Second-order bounds on the kinetic energy of iminoborane

Iminoborane, HBNH, is linear, in the order H–B–N–H′ along z. It has B–H = 1.18 Å, B–N = 1.24 Å and N–H′ = 1.00 Å. Ĥ is the Coulomb Hamiltonian of 8 electrons (6 more are frozen) in 9 orbitals: 4σ² 5σ² 1π⁴ of Hartree–Fock (RHF) in cc-pVDZ, and the 5 virtual combinations closest to the STO-3G space. Its rounded integrals define a finite-basis problem, not the continuum one. Energies are in Eh, with totals counted from E(RHF) = −80.300 Eh. The Fock levels are 4σ −0.730 (57% on N), 5σ −0.606, 1π −0.421 (72% on N), 2π 0.336 (73% on B), 6σ 0.464 (40% on B), 7σ 0.627 (39% on H′) and 8σ 1.262 (53% on B). Percentages are uncertified weights of orbitals on atoms and, below, of vectors in excitations i → a of the RHF determinant (only the largest are listed).

ψ is the lowest of 1436 ¹A₁ states (in C₂v), and A is the kinetic energy, ½Σp² over the 8 active electrons (in Eh). Operators are projected on these states. Enclose ⟨A⟩ in ψ with a width quadratic in the error of the trial states φ: the normalized Møller–Plesset wavefunctions through a given order. A sharp floor under the second level may be used. Bounds are rounded outwards. Widths are taken from the printed bounds; other table entries, intermediate steps and diagnostics use unrounded values.

As exceptions, shares of the width and ratios quoted in the text come from the printed numbers. The bound s on the sine of φ's angle to ψ is rounded up.

The one-electron matrix of A has the rounded eigenvalues 0.73, 0.93 (×2), 1.07, 1.99, 2.22 (×2), 2.78, 4.11. Filling the unrounded ones from either end with 4 pairs gives A₋ = 7.3 ≤ A ≤ A₊ = 22.7. The second ¹A₁ level (93% 1π → 2π), rounded down, is β = 0.277. A verified Cholesky factorization of Ĥ − β plus a rank-one term proves that only ψ lies below it (this step needs the whole matrix, and is not timed below). Let E and a be the means in φ, r = (Ĥ − E)φ, σ = ‖r‖ and f = (A − a)φ. By Temple and Eckart, the sine of φ's angle to ψ is at most s = σ/√(σ² + (β − E)²).

For x ⊥ φ, subtracting [Ĥ, |x⟩⟨φ| − |φ⟩⟨x|] from A leaves ⟨A⟩ unchanged since ψ is an eigenstate (the hypervirial theorem). In φ, the mean becomes a′ = a − 2⟨r, x⟩ and the spread ρ = ‖f − Kx‖, where K is Ĥ − E projected off φ. Splitting ψ along and across φ then puts ⟨A⟩ between a′ ∓ 2sρ + s²(A∓ − a′ ∓ 2σ‖x‖), and solving Kx ≈ f removes the term linear in s.

Order 4 has E = −0.0933 and σ = 0.02001, so s = 0.02001/√(0.02001² + 0.3703²) ≈ 0.0540. It has a = 10.0081, ‖f‖ = 1.629 and ⟨r, f⟩ = −0.00431. On f, K has mean 1.3113 and root mean square 1.4055, so the best multiple is x = (1.3113/1.4055²) f = 0.664 f, with ρ = 1.629×√(1 − (1.3113/1.4055)²) ≈ 0.59. With x minimizing ρ among m vectors f, Kf, …:
m | ms | ρ | ‖x‖ | a′ | 2sρ | lower | upper
0 | – | 1.63 | 0 | 10.0081 | 0.176 | 9.82 | 10.23
1 | 4 | 0.587 | 1.08 | 10.0138 | 0.0633 | 9.94 | 10.12
2 | 9 | 0.294 | 1.35 | 10.0138 | 0.0318 | 9.97 | 10.09
4 | 16 | 0.105 | 1.51 | 10.0139 | 0.0114 | 9.994 | 10.063
8 | 25 | 0.0126 | 1.56 | 10.0137 | 0.00136 | 10.004 | 10.053
16 | 37 | 0.000123 | 1.56 | 10.0136 | 1.33×10⁻⁵ | 10.005 | 10.051

At m = 8 the bounds are 10.0137 − 0.00136 − 0.00291×(2.71 + 0.062) and 10.0137 + 0.00136 + 0.00291×(12.69 + 0.062). The two terms in ρ are then 5.6% of the width, against 86% at m = 0. The last x is 45% 1π → 2π, 18% 4σ → 7σ and 7.2% 4σ → 6σ, and its largest contributions to a′ − a are 0.0080 (1π → 2π), −0.0040 (1π³ → 2π³) and 0.0017 (1π² → 2π²).

Diagonalization gives 10.01373, from which these errors are counted. Each row uses the first m within 15% of its best width (before clipping to A's range), and the last column divides its width by 0.0333, the distance from RHF's 9.9804 to the uncertified true 10.0137 (A₋ or A₊ marks a bound no better than that):
φ | dimension | σ | s | error of a | of the last a′ | width at m = 0 | m used | lower | upper | relative width
RHF | 1 | 0.399 | 0.822 | −0.033 | −0.19 | 15 | 1 | A₋ | 21 | 410
order 1 | 78 | 0.162 | 0.412 | 0.030 | −0.020 | 5.4 | 4 | 9.3 | 12.4 | 93
order 2 | 751 | 0.0764 | 0.204 | −0.030 | −0.0023 | 2.0 | 8 | 9.88 | 10.56 | 20
order 3 | 1380 | 0.0390 | 0.105 | 0.0087 | −0.00051 | 0.86 | 8 | 9.97 | 10.16 | 5.7
order 4 | 1436 | 0.0200 | 0.0540 | −0.0056 | −8.9×10⁻⁵ | 0.41 | 8 | 10.004 | 10.053 | 1.5
order 6 | 1436 | 0.00552 | 0.0150 | −0.0011 | −4.6×10⁻⁶ | 0.11 | 16 | 10.0131 | 10.0166 | 0.11
order 8 | 1436 | 0.00169 | 0.00457 | −0.00016 | −2.8×10⁻⁷ | 0.031 | 16 | 10.01367 | 10.01400 | 0.0099

From order 1 to order 8, s falls 90-fold, the plain width 170-fold and the corrected one 9400-fold. The RHF value, 9.980438, is first excluded by order 4, and order 8 proves that correlation in this space raises ⟨A⟩ by 0.03323 to 0.03357 Eh. Of the uncertified shift, 0.033, changes of occupation (chiefly 4σ −0.018, 5σ −0.022, 1π −0.087, 2π +0.087 and 6σ +0.016) supply 0.103. The other −0.070 is off-diagonal, A_pq times the density matrix, with its largest term from 1π–2π (4×0.584×(−0.0343) ≈ −0.080).

Changing B–N from 1.24 Å, with new orbitals, order 8 gives:
B–N | RHF | range | s | m | ρ | a′ | lower | upper
1.10 Å | 10.355 | [7.4, 24.1] | 0.0011 | 16 | 7.1×10⁻⁵ | 10.386823 | 10.386819 | 10.386838
1.50 Å | 9.517 | [7.2, 20.3] | 0.40 | 4 | 0.13 | 9.6 | 9.0 | 11.4
1.70 Å | 9.29 | [7.1, 18.9] | no bound | – | – | – | – | –
2.00 Å | 9.111 | [7, 17.6] | no bound | – | – | – | – | –